Energy bounds for the spin-½ Heisenberg chain with bonds from the substitution A → AB, B → BBAA

An infinite chain has spins Sₙ of length ½ (ħ = 1). A bond of type A adds Sₙ·Sₙ₊₁ to H, and one of type B adds 0.5 Sₙ·Sₙ₊₁. The letters are those of the infinite word that A → AB, B → BBAA generates. Bound the ground-state energy per site, e.

Bounds are rounded outwards (lower ones down, upper ones up). Gaps come from the printed bounds.

The word begins ABBBAABBAABBAAABABBBAABB. The letter counts transform by [[1, 2], [1, 2]], with leading eigenvalue 3, so A and B have frequencies 1/2 and 1/2. Counting longer words in the substituted ones gives theirs likewise. Share each term equally among the windows of three spins that hold it. H is the sum of the windows' operators, so e is at least the mean of their lowest levels.

bonds | frequency | operator | lowest level
AA | 1/4 | 0.5 S₁·S₂ + 0.5 S₂·S₃ | −0.5
AB | 1/4 | 0.5 S₁·S₂ + 0.25 S₂·S₃ | −(3 + 2√3)/16 ≈ −0.40401
BA | 1/4 | 0.25 S₁·S₂ + 0.5 S₂·S₃ | −(3 + 2√3)/16 ≈ −0.40401
BB | 1/4 | 0.25 S₁·S₂ + 0.25 S₂·S₃ | −0.25

So e ≥ −0.3896.

On four spins equal shares give −0.4095. Shares may depend on the word, if they still add up along the chain. These optimized and rounded ones do better:

bonds | frequency | operator | lowest level
AAA | 1/12 | 0.3 S₁·S₂ + 0.4 S₂·S₃ + 0.3 S₃·S₄ | −(5 + 2√7)/20 ≈ −0.5146
AAB | 1/6 | 0.3 S₁·S₂ + 0.5 S₂·S₃ + 0.2 S₃·S₄ | −0.5
ABA | 1/12 | 0.2 S₁·S₂ + 0.1 S₂·S₃ + 0.2 S₃·S₄ | −(5 + 2√13)/40 ≈ −0.3053
ABB | 1/6 | 0.2 S₁·S₂ + 0.2 S₂·S₃ + 0.1 S₃·S₄ | −(5 + 2√7)/40 ≈ −0.2573
BAA | 1/6 | 0.2 S₁·S₂ + 0.5 S₂·S₃ + 0.3 S₃·S₄ | −0.5
BAB | 1/12 | 0.2 S₁·S₂ + 0.6 S₂·S₃ + 0.2 S₃·S₄ | −(5 + 2√7)/20 ≈ −0.5146
BBA | 1/6 | 0.1 S₁·S₂ + 0.2 S₂·S₃ + 0.2 S₃·S₄ | −(5 + 2√7)/40 ≈ −0.2573
BBB | 1/12 | 0.1 S₁·S₂ + 0.3 S₂·S₃ + 0.1 S₃·S₄ | −(5 + 2√7)/40 ≈ −0.2573

So e ≥ −0.3851.

From above, cut the chain into blocks in symmetrized ground states, so that cut bonds average to zero. For example, open blocks have ground energies −0.750 for A, −0.375 for B, −1.616 for AAA, −1.286 for AAB, −1.526 for ABA, −1.161 for ABB, −1.000 for BAB and −0.808 for BBB. Optimized cuts give e ≤ −0.312 for blocks of up to 2 spins, −0.337 for 4, −0.341 for 6, −0.3437 for 8, −0.3450 for 10, −0.3461 for 12 and −0.3468 for 14. With up to six, the main blocks are AAABA (33% of the spins), BBAAB (33%) and BBAAA (17%). After 6 substitutions A and B become blocks of 486 and 972 spins that tile the chain with the frequencies of A and B. On them, matrix-product states of bond dimension 16 have energies of at most −169.82 and −339.92, so the mean energy over the mean length gives e ≤ −0.3496.

In the optimized lower bounds below, each window may pass to the next any operator on their common spins, which can beat the shares printed above. A gap is the distance to −0.3496, as a fraction of |e| ≈ 0.3496.

spins | words | equal shares | gap | optimized | gap | time
3 | 4 | −0.3896 | 11% | −0.3896 | 11% | 0.07 s
4 | 8 | −0.4095 | 17% | −0.383 | 9.6% | 0.2 s
5 | 12 | −0.375 | 7.3% | −0.361 | 3.3% | 0.8 s
6 | 16 | −0.382 | 9.3% | −0.3594 | 2.8% | 2 s
7 | 20 | −0.368 | 5.3% | −0.3536 | 1.1% | 4 s

Hence −0.3536 ≤ e ≤ −0.3496. The lower bound comes from the optimized windows of seven spins in this table, by a separate certificate that is not printed.